The order of the low levels of FC¹³⁺ at R = 1 bohr

Two electrons move in the continuum around fixed nuclei: F and C are a distance R apart, where R = 1. In atomic units Ĥ = h₁ + h₂ + 1/r₁₂, with h = −∇²/2 − 9/r_F − 6/r_C. Energies omit the nuclear repulsion, 54/1 = 54. The point group is C∞v, of whose rotations about the z axis only multiples of 45° are used to sort the states. Levels are numbered 1¹Σ⁺, 2¹Σ⁺, … in each sector. How much of their order can be proved?

Bounds are rounded outwards (lower ones down, upper ones up). Gaps come from the printed numbers.

The states of h below −5.05 are counted by the eigenvalues above 1 of its Birman–Schwinger kernel. Expanding that in 1300 Sturmians, with a bound on the rest, shows that eigenvalue number 32 is at most 0.982, so there are only 31: 11×σ + 6×π + 3×δ + φ. Gaussian orbitals |i⟩ approximate those, and 4×σ + 2×π more allow for correlation. Bounds on their residuals prove h ≥ Σ eᵢ|i⟩⟨i| − 5.05(1 − P), where P projects on all 39. These are the main ones used below, with their radius about the centre of charge, their mean inverse distance from each kind of centre (which shows where they sit) and their e:

orbital | √⟨r²⟩ | ⟨1/r_F⟩ | ⟨1/r_C⟩ | e
1σ | 0.440 | 9.00 | 1.00 | −46.570
2σ | 0.635 | 1.06 | 5.88 | −27.191
3σ | 0.522 | 2.29 | 1.87 | −17.456
1π | 0.659 | 2.21 | 1.08 | −16.034
4σ | 0.88 | 2.35 | 0.77 | −14.639
2π | 0.86 | 1.25 | 1.65 | −12.038
5σ | 1.1 | 0.86 | 1.63 | −10.877
1δ | 1.0 | 1.14 | 0.94 | −9.399

Without repulsion a configuration has its bare energy, the sum of its e. A state with an electron outside P is only known to lie above −46.570 − 5.05 = −51.620, a ceiling on every bound from these orbitals. Bazley's projection restores part of the repulsion: by Cauchy–Schwarz, 1/r₁₂ is at least the operator that is (Q r₁₂ Q)⁻¹ on a set Q of configurations and 0 elsewhere, so that replacement lowers every level. Here Q holds all 1521 products, and the true Ĥ in the same space gives upper bounds (16 s). Each gap is relative to the level's distance below the one-electron ion at −46.513.

level | leading configuration (uncertified) | its bare energy | lower | upper | gap
1¹Σ⁺ | (1σ)² over 99% | −46.570 − 46.570 = −93.140 | −88.252 | −87.543 | 1.7%
1³Σ⁺ | 1σ 2σ over 99% | −46.570 − 27.191 = −73.761 | −72.716 | −72.634 | 0.31%
2¹Σ⁺ | 1σ 2σ over 99% | −46.570 − 27.191 = −73.761 | −72.710 | −72.625 | 0.33%
2³Σ⁺ | 1σ 3σ 99% | −46.570 − 17.456 = −64.026 | −62.210 | −62.102 | 0.69%
3¹Σ⁺ | 1σ 3σ 98% | −46.570 − 17.456 = −64.026 | −61.979 | −61.774 | 1.3%
1³Π | 1σ 1π 98% | −46.570 − 16.034 = −62.604 | −60.737 | −60.624 | 0.80%
1¹Π | 1σ 1π 96% | −46.570 − 16.034 = −62.604 | −60.590 | −60.412 | 1.3%
3³Σ⁺ | 1σ 4σ 99% | −46.570 − 14.639 = −61.209 | −59.401 | −59.286 | 0.90%
4¹Σ⁺ | 1σ 4σ 98% | −46.570 − 14.639 = −61.209 | −59.184 | −58.962 | 1.8%
2³Π | 1σ 2π 98% | −46.570 − 12.038 = −58.608 | −57.452 | −57.344 | 1.0%
2¹Π | 1σ 2π 96% | −46.570 − 12.038 = −58.608 | −57.400 | −57.259 | 1.3%
4³Σ⁺ | 1σ 5σ 99% | −46.570 − 10.877 = −57.447 | −56.636 | −56.563 | 0.73%
5¹Σ⁺ | 1σ 5σ 98% | −46.570 − 10.877 = −57.447 | −56.625 | −56.546 | 0.79%
1³Δ | 1σ 1δ 98% | −46.570 − 9.399 = −55.969 | −54.935 | −54.809 | 1.5%
1¹Δ | 1σ 1δ 98% | −46.570 − 9.399 = −55.969 | −54.934 | −54.804 | 1.6%

The same calculation puts every other level at −54.405 or above, so exactly 5·1 + 3·2 + 4·3 + 3·6 = 41 states lie lower, counting each level's spin and spatial degeneracy. The proved order is 1¹Σ⁺ < {1³Σ⁺, 2¹Σ⁺} < 2³Σ⁺ < 3¹Σ⁺ < 1³Π < 1¹Π < 3³Σ⁺ < 4¹Σ⁺ < {2³Π, 2¹Π} < {4³Σ⁺, 5¹Σ⁺} < {1³Δ, 1¹Δ}, with overlapping enclosures in braces.

Separate Temple–Lehmann bounds with correlated Gaussians narrow 1¹Σ⁺ to [−87.5640793, −87.5640272], 1³Σ⁺ to [−72.6362754, −72.6361771] and 1³Π to [−60.63429, −60.63144].

Where one configuration makes up at least half of both a triplet and a singlet of the same symmetry, the best of these enclosures test Hund's rule. The means are those of the pure configuration in each spin:

configuration | levels | ⟨r₁₂⟩ | ⟨1/r₁₂⟩ | singlet − triplet | lower level
1σ 2σ | 1³Σ⁺, 2¹Σ⁺ | 1.00, 0.999 | 1.05, 1.06 | [−0.0738229, 0.0112754] | undecided
1σ 3σ | 2³Σ⁺, 3¹Σ⁺ | 0.639, 0.615 | 1.91, 2.28 | [0.123, 0.436] | triplet
1σ 1π | 1³Π, 1¹Π | 0.609, 0.580 | 2.00, 2.29 | [0.04144, 0.22229] | triplet
1σ 4σ | 3³Σ⁺, 4¹Σ⁺ | 0.631, 0.612 | 1.90, 2.28 | [0.102, 0.439] | triplet
1σ 2π | 2³Π, 2¹Π | 1.02, 1.01 | 1.20, 1.27 | [−0.056, 0.193] | undecided
1σ 5σ | 4³Σ⁺, 5¹Σ⁺ | 1.35, 1.35 | 0.840, 0.857 | [−0.062, 0.090] | undecided
1σ 1δ | 1³Δ, 1¹Δ | 1.02, 1.02 | 1.13, 1.14 | [−0.125, 0.131] | undecided